Bounds on the spin states of a ligand-bridged chain of three spin-1/2 ions, with a hole

The cluster has five orbitals and six electrons, with model parameters in eV:
- ions A, B and C: orbital d₁ at ε = −1; U = 4
- ligands L and M: orbital p at ε = −3; U = 3
Each atom has Σ εᵢnᵢ + U Σ nᵢ↑nᵢ↓. The hopping −t Σσ (c†ᵢσ cⱼσ + h.c.) has t = 1.2 for A(d₁)–L(p), B(d₁)–L(p), B(d₁)–M(p) and C(d₁)–M(p).

E(S) is this finite model's lowest energy with total spin S, measured from −9 eV, the rounded minimum without hopping. Which spin is lowest, and how much of the Hilbert space does a proof need?

Bounds are rounded outwards (lower ones down, upper ones up, after a tiny safety margin that can shift even round values). Differences and percentages come from the printed numbers.

Write n(s) for an atom with n electrons and spin s. The atomic multiplets used below are
- A, B and C: 0(0) at 0; 1(1/2) at −1; 2(0) at 2
- L and M: 0(0) at 0; 1(1/2) at −3; 2(0) at −3

Sort the states of spin S into classes by the multiplet on each atom, merging classes that differ by a symmetry of the bond pattern. If a state's parts have lengths xₖ, then ⟨H⟩ ≥ Σ fₖxₖ² − 2Σ τₖₗxₖxₗ, where fₖ is class k's atomic energy and τₖₗ, for l < k, is the norm of the hopping between two classes. So this comparison matrix's lowest eigenvalue bounds E(S) from below. The matrix has 25 classes for S = 0, 19 classes for S = 1 and three classes for S = 2, of which the table lists the main ones.

class | A L B M C | f | τ to earlier rows, S = 0 | τ to earlier rows, S = 1 | τ to earlier rows, S = 2 | x² at the bound, S = 0 | true weight
1 | 1(1/2) 2(0) 1(1/2) 1(1/2) 1(1/2) | 0 | – | – | – | 0.470 | 0.476
2 | 1(1/2) 2(0) 0(0) 2(0) 1(1/2) | 1 | 2.40 to 1 | 2.40 to 1 | no such state | 0.152 | 0.151
3 | 1(1/2) 2(0) 1(1/2) 2(0) 0(0) | 1 | 1.70 to 1 | 1.70 to 1 | no such state | 0.101 | 0.099
4 | 1(1/2) 1(1/2) 2(0) 1(1/2) 1(1/2) | 3 | 1.70 to 1 | 1.70 to 1 | 1.70 to 1 | 0.065 | 0.070
5 | 2(0) 1(1/2) 1(1/2) 1(1/2) 1(1/2) | 3 | 1.20 to 1 | 1.20 to 1 | 1.20 to 1 | 0.068 | 0.065
6 | 1(1/2) 1(1/2) 2(0) 2(0) 0(0) | 4 | 1.20 to 3, 2.40 to 4 | 1.20 to 3, 1.70 to 4 | no such state | 0.021 | 0.024
7 | 1(1/2) 2(0) 2(0) 1(1/2) 0(0) | 4 | 1.20 to 3 | 1.20 to 3 | no such state | 0.005 | 0.006
8 | 2(0) 1(1/2) 0(0) 2(0) 1(1/2) | 4 | 1.70 to 2, 1.70 to 5 | 1.70 to 2, 1.70 to 5 | no such state | 0.029 | 0.028
9 | 2(0) 1(1/2) 1(1/2) 2(0) 0(0) | 4 | 1.20 to 3, 1.70 to 5 | 1.20 to 3, 1.70 to 5 | no such state | 0.016 | 0.016
10 | 2(0) 2(0) 0(0) 1(1/2) 1(1/2) | 4 | 1.70 to 5 | 1.70 to 5 | no such state | 0.005 | 0.004
11 | 1(1/2) 2(0) 2(0) 0(0) 1(1/2) | 6 | 1.70 to 1, 1.20 to 7 | 1.70 to 1, 1.20 to 7 | no such state | 0.017 | 0.015
12 | 2(0) 0(0) 1(1/2) 2(0) 1(1/2) | 6 | 1.70 to 1, 1.20 to 8 | 1.70 to 1, 1.20 to 8 | no such state | 0.025 | 0.021
13 | 2(0) 0(0) 2(0) 1(1/2) 1(1/2) | 9 | 2.40 to 4, 1.70 to 5, 1.20 to 12 | 1.70 to 4, 1.70 to 5, 1.20 to 12 | no such state | 0.011 | 0.011
14 | 2(0) 1(1/2) 1(1/2) 0(0) 2(0) | 9 | 1.70 to 5, 1.20 to 12 | 1.70 to 5, 1.20 to 12 | no such state | 0.004 | 0.003
the rest | … | … | … | … | … | 0.011 | 0.011

With their entries unrounded, the whole matrices' lowest eigenvalues are at least −3.955, −3.833 and −1.064. Next, keep all states below a cut in f. Alone they give an upper bound. Keeping their coupling to the rest, whose own block is replaced by floors from its comparison matrix, gives a lower bound. For S = 0 the cuts keep 4, 7, 28 and 43 of 50 states. The last row is a verified diagonalization, and the others took 0.3 s in all.

method | E(0) | E(1) | E(2)
classes by charge alone | ≥ −3.955 | ≥ −3.833 | ≥ −1.064
classes by multiplet | ≥ −3.955 | ≥ −3.833 | ≥ −1.064
cut at 1 eV | [−3.955, 0.001] | [−3.833, 0.001] | [−1.064, 0.001]
cut at 3 eV | [−3.955, −2.157] | [−3.833, −2.157] | [−1.064, 0.001]
cut at 6 eV | [−3.544, −3.018] | [−3.348, −2.951] | [−1.064, −1.063]
cut at 10 eV | [−3.506, −3.467] | [−3.347, −3.346] | [−1.064, −1.063]
all states | [−3.5052, −3.5051] | [−3.3470, −3.3469] | [−1.0633, −1.0632]

For S = 0 the multiplet bound misses the last row's upper end by 0.4499 eV, or 13% of |E(0)|, which measures the gain from hopping. Making the true state's couplings between classes all negative changes nothing, so the slack comes from its parts not attaining the norms and floors. The ground state is a singlet, and the triplet is 158.1 to 158.3 meV higher. Given its upper bound, the rows down to the cut at 6 eV already exclude the other spins shown.

With every hopping scaled, the bound by multiplet and a numerical eigenvector give these brackets.

factor | E(0) | E(1) | E(2) | width/|E(0)|
0.25 | [−0.516, −0.436] | [−0.514, −0.432] | [−0.08746, −0.08745] | 18%
0.5 | [−1.494, −1.294] | [−1.476, −1.273] | [−0.32483, −0.32482] | 15%
1.5 | [−6.797, −6.126] | [−6.471, −5.669] | [−1.95977, −1.95976] | 11%
2 | [−9.845, −8.987] | [−9.251, −8.116] | [−2.91928, −2.91927] | 9.5%